Matching powers in a factorization for a sextic potential in three dimensions

(a) A particle in three dimensions has H = −∇² + V with V = r⁶/4 − 3r⁴/2 − 3r² (ħ²/2m = 1). E₀ is its lowest energy with angular momentum ℓ = 3. Choose the factorization so as to cancel as much of V as possible. Does it give E₀ exactly?
(b) As in (a), with V = 9r⁶/4 − 9r⁴/2 − 14r².
(c) As in (a), with V = 9r⁶ − 9r⁴ − 61r²/2.

Bounds are rounded outwards (lower ones down, upper ones up). Gaps and percentages come from the rounded numbers as printed.

(a) Writing ψ = r³Yf(r), with Y a spherical harmonic, makes f a radial function in 9 dimensions, with ∇²f = f″ + 8f′/r and weight r⁸.

For real W(r), integrating ‖f′ + Wf‖² by parts gives H = A†A + U, with A = d/dr + W and U = V + div W − W², where div W = W′ + 8W/r (it is enough to treat f that vanish near r = 0). As A†A ≥ 0, E₀ ≥ inf U, and a number lies under U if the difference can be written with no negative term. Take W = ar³ + br, and cancel the coefficients in U of
  r⁶: 1/4 − a² = 0, take a = 1/2
  r⁴: −2ab − 3/2 = −b − 3/2 = 0, so b = −3/2

With W = r³/2 − 3r/2,
  div W = 11r²/2 − 27/2 and W² = r⁶/4 − 3r⁴/2 + 9r²/4
  U = r²/4 − 27/2
  U + 27/2 = r²/4 ≥ 0
so E₀ ≥ −27/2 = −13.5, though not with equality, as U isn't constant.

It pays to cancel less. For W = 12r³/25 − 34r/25,
  div W = 132r²/25 − 306/25 and W² = 144r⁶/625 − 816r⁴/625 + 1156r²/625
  U = 49r⁶/2500 − 243r⁴/1250 + 269r²/625 − 306/25
  U + 313/25 = (49/2500)r²(r² − 16/3)² + (11/750)(r² − 13/3)² + 31/6750 ≥ 0
so E₀ ≥ −313/25 = −12.52.

Upper bound. The mean energy of any trial state is at least E₀. Take f = φ = r⁹ e^(−3r²/2), so that f′/φ = 9/r − 3r. Averaging over the normalized φ², ⟨rⁿ⁺²⟩/⟨rⁿ⟩ = (n + 27)/6, so ⟨1/r²⟩ = 6/25, ⟨r²⟩ = 9/2, ⟨r⁴⟩ = 87/4 and ⟨r⁶⟩ = 899/8. Then
  kinetic = ⟨9r² − 54 + 81/r²⟩ = 81/2 − 54 + 486/25 = 297/50
  potential = ⟨r⁶/4 − 3r⁴/2 − 3r²⟩ = 899/32 − 261/8 − 27/2 = −577/32
and E₀ ≤ 297/50 − 577/32 = −9673/800 < −12.09.

So −12.52 ≤ E₀ ≤ −12.09, a gap of 4.8% of the height above the bottom of the well (8.96). Numerically (uncertified) E₀ ≈ −12.349. On the same scale the lower bounds −13.50 and −12.52 miss it by 13% and 1.9%, and the upper by 2.9%.

(b) Take W = ar³ + br, and cancel the coefficients in U of
  r⁶: 9/4 − a² = 0, take a = 3/2
  r⁴: −2ab − 9/2 = −3b − 9/2 = 0, so b = −3/2

With W = 3r³/2 − 3r/2,
  div W = 33r²/2 − 27/2 and W² = 9r⁶/4 − 9r⁴/2 + 9r²/4
  U = r²/4 − 27/2
  U + 27/2 = r²/4 ≥ 0
so E₀ ≥ −27/2 = −13.5, though not with equality, as U isn't constant.

Upper bound. Take f = φ = r⁹ e^(−3r²), so that f′/φ = 9/r − 6r. Averaging over the normalized φ², ⟨rⁿ⁺²⟩/⟨rⁿ⟩ = (n + 27)/12, so ⟨1/r²⟩ = 12/25, ⟨r²⟩ = 9/4, ⟨r⁴⟩ = 87/16 and ⟨r⁶⟩ = 899/64. Then
  kinetic = ⟨36r² − 108 + 81/r²⟩ = 81 − 108 + 972/25 = 297/25
  potential = ⟨9r⁶/4 − 9r⁴/2 − 14r²⟩ = 8091/256 − 783/32 − 63/2 = −6237/256
and E₀ ≤ 297/25 − 6237/256 = −79893/6400 < −12.48.

So −13.50 ≤ E₀ ≤ −12.48, a gap of 6.5% of the height above the bottom of the well (15.7). Numerically (uncertified) E₀ ≈ −12.955. On the same scale the lower bound misses it by 3.5%, and the upper by 3.0%.

(c) Take W = ar³ + br, and cancel the coefficients in U of
  r⁶: 9 − a² = 0, take a = 3
  r⁴: −2ab − 9 = −6b − 9 = 0, so b = −3/2

With W = 3r³ − 3r/2,
  div W = 33r² − 27/2 and W² = 9r⁶ − 9r⁴ + 9r²/4
  U = r²/4 − 27/2
  U + 27/2 = r²/4 ≥ 0
so E₀ ≥ −27/2 = −13.5, though not with equality, as U isn't constant.

Upper bound. Take f = φ = r⁶ e^(−15r²/4), so that f′/φ = 6/r − 15r/2. Averaging over the normalized φ², ⟨rⁿ⁺²⟩/⟨rⁿ⟩ = (n + 21)/15, so ⟨1/r²⟩ = 15/19, ⟨r²⟩ = 7/5, ⟨r⁴⟩ = 161/75 and ⟨r⁶⟩ = 161/45. Then
  kinetic = ⟨225r²/4 − 90 + 36/r²⟩ = 315/4 − 90 + 540/19 = 1305/76
  potential = ⟨9r⁶ − 9r⁴ − 61r²/2⟩ = 161/5 − 483/25 − 427/10 = −1491/50
and E₀ ≤ 1305/76 − 1491/50 = −24033/1900 < −12.64.

So −13.50 ≤ E₀ ≤ −12.64, a gap of 3.8% of the height above the bottom of the well (22.6). Numerically (uncertified) E₀ ≈ −13.145. On the same scale the lower bound misses it by 1.6%, and the upper by 2.2%.